Ground-state bootstrap of two planar rotors with cosine coupling

The angles φⱼ have period 2π, and nⱼ = −i ∂/∂φⱼ has no cut-off. H = n₁² + n₂² + V, with
  V = cos(φ₁ − φ₂) − 6 cos 3φ₁ − 6 cos 3φ₂.
Bound the ground energy E₀ on both sides.

Bounds are rounded outwards (lower ones down, upper ones up). Gaps and growth factors come from the printed numbers, and keep two significant digits.

The ground state is invariant under (φ₁, φ₂) → (−φ₁, −φ₂) and (φ₁, φ₂) → (φ₂, φ₁). For an angle θ, write i[H, θ] = 2κm with [θ, m] = i, and V′ = i[m, V]. The stationarity of m sin tθ is the recursion 2κt⟨m cos tθ m⟩ = ⟨V′ sin tθ⟩ − ½κt³⟨cos tθ⟩. For instance, at t = 1:
  θ = 3φ₁: κ = 9, m = (1/3)n₁, V′ = (−sin(φ₁ − φ₂) + 18 sin 3φ₁)/3
    ⟨m cos θ m⟩ = (18 − 27⟨cos 3φ₁⟩ − ⟨cos(2φ₁ + φ₂)⟩ + ⟨cos(4φ₁ − φ₂)⟩ − 18⟨cos 6φ₁⟩)/108
  θ = φ₁ − φ₂: κ = 2, m = 0.5n₁ − 0.5n₂, V′ = −sin(φ₁ − φ₂) + 9 sin 3φ₁ − 9 sin 3φ₂
    ⟨m cos θ m⟩ = −0.125 − 0.25⟨cos(φ₁ − φ₂)⟩ + 1.125⟨cos(2φ₁ + φ₂)⟩ + 1.125⟨cos(φ₁ + 2φ₂)⟩ + 0.125⟨cos(2φ₁ − 2φ₂)⟩ − 1.125⟨cos(4φ₁ − φ₂)⟩ − 1.125⟨cos(φ₁ − 4φ₂)⟩

For a real periodic F, H is the local energy ε = (H exp F)/exp F plus a positive form in the operators ∂ⱼ − ∂ⱼF. Take
  F = −0.12 cos(φ₁ − φ₂) + 0.44 cos 3φ₁ + 0.44 cos 3φ₂
  ∂₁F = 0.12 sin(φ₁ − φ₂) − 1.32 sin 3φ₁
  ∂₂F = −0.12 sin(φ₁ − φ₂) − 1.32 sin 3φ₂
  ε = −1.7568 + 0.76 cos(φ₁ − φ₂) − 2.04 cos 3φ₁ + 0.1584 cos(2φ₁ + φ₂) + 0.1584 cos(φ₁ + 2φ₂) − 2.04 cos 3φ₂ + 0.0144 cos(2φ₁ − 2φ₂) − 0.1584 cos(4φ₁ − φ₂) − 0.1584 cos(φ₁ − 4φ₂) + 0.8712 cos 6φ₁ + 0.8712 cos 6φ₂
A sum of squares proves ε ≥ −5.2, so E₀ ≥ −5.2. With more harmonics,
  F = −0.17 cos(φ₁ − φ₂) + 0.52 cos 3φ₁ − 0.04 cos(2φ₁ + φ₂) − 0.04 cos(φ₁ + 2φ₂) + 0.52 cos 3φ₂ − 0.02 cos 6φ₁ − 0.02 cos 6φ₂
  ε = −2.4849 + 0.9032 cos(φ₁ − φ₂) − 1.126 cos 3φ₁ + 0.0584 cos(2φ₁ + φ₂) + 0.0584 cos(φ₁ + 2φ₂) − 1.126 cos 3φ₂ + 0.1537 cos(2φ₁ − 2φ₂) − 0.2748 cos(4φ₁ − φ₂) − 0.2748 cos(φ₁ − 4φ₂) + 0.4968 cos 6φ₁ − 0.1452 cos(5φ₁ + φ₂) − 0.0584 cos(4φ₁ + 2φ₂) + 0.0064 cos(3φ₁ + 3φ₂) − 0.0584 cos(2φ₁ + 4φ₂) − 0.1452 cos(φ₁ + 5φ₂) + 0.4968 cos 6φ₂ − 0.0048 cos(5φ₁ − 2φ₂) − 0.0048 cos(2φ₁ − 5φ₂) + 0.0204 cos(7φ₁ − φ₂) + 0.0204 cos(φ₁ − 7φ₂) − 0.1872 cos 9φ₁ + 0.0096 cos(8φ₁ + φ₂) + 0.0048 cos(7φ₁ + 2φ₂) + 0.0048 cos(2φ₁ + 7φ₂) + 0.0096 cos(φ₁ + 8φ₂) − 0.1872 cos 9φ₂ + 0.0072 cos 12φ₁ + 0.0072 cos 12φ₂
Now ε ≥ −4.35, so E₀ ≥ −4.35.

At level L, an operator O combines products of up to L of V's exponentials, and of up to L − 1 with one nⱼ. Every state has ⟨O†O⟩ ≥ 0, and the ground state is stationary and has ⟨O†[H, O]⟩ ≥ 0 too. The least and greatest ⟨H⟩ that they allow bound E₀, by exactly checked semidefinite duals. The gap is from the lower bound to the best trial energy, relative to the energy gained from V, −E₀ ≈ 3.74.

L | operators | lower, from ⟨O†O⟩ alone | lower | upper | gap | seconds
1 | 9 | −5.52 | −4.94 | none | 0.32 | 0.1
2 | 39 | −3.94 | −3.776 | −0.67 | 0.0084 | 0.3
3 | 105 | −3.763 | −3.74467 | −1.89 | 2.8×10⁻⁵ | 3
4 | 207 | −3.74536 | −3.74456394 | −2.01 | 4.0×10⁻⁸ | 28

Trial states give E₀ ≤ −3.59 (a product state) and E₀ ≤ −3.74456379 (all |nⱼ| ≤ 15). With constraints left out at level 3:

restriction | lower | distance from the best trial energy grows by
no exponential multiplies an nⱼ | −3.822 | ×730
only multiples of one term's angle | −3.799 | ×510
no product of three exponentials | −3.7457 | ×11
no new operator uses 3φ₁ or 3φ₂ | −3.771 | ×250
no new operator uses φ₁ − φ₂ | −3.760 | ×150

The constraints bound other means too. The last two columns are uncertified.

mean of | certified at level 3, with ⟨H⟩ ≤ the trial energy | an optimum of ⟨O†O⟩ ≥ 0 at level 1 | product state
cos(φ₁ − φ₂) | [−0.4626, −0.4541] | −0.84 | −0.40
cos 3φ₁ | [0.5128, 0.5146] | 0.59 | 0.52
n₁² | [1.432, 1.446] | 1.21 | 1.48
n₁n₂ | [−0.0392, −0.0369] | −0.031 | 0 within 10⁻⁴

Second-order perturbation theory gives −4.250, which is provably too low. The harmonic approximation min V + ½Σω, with min V ≈ −12.514 and ω ≈ 10.39, 10.49, gives −2.074, which is provably too high.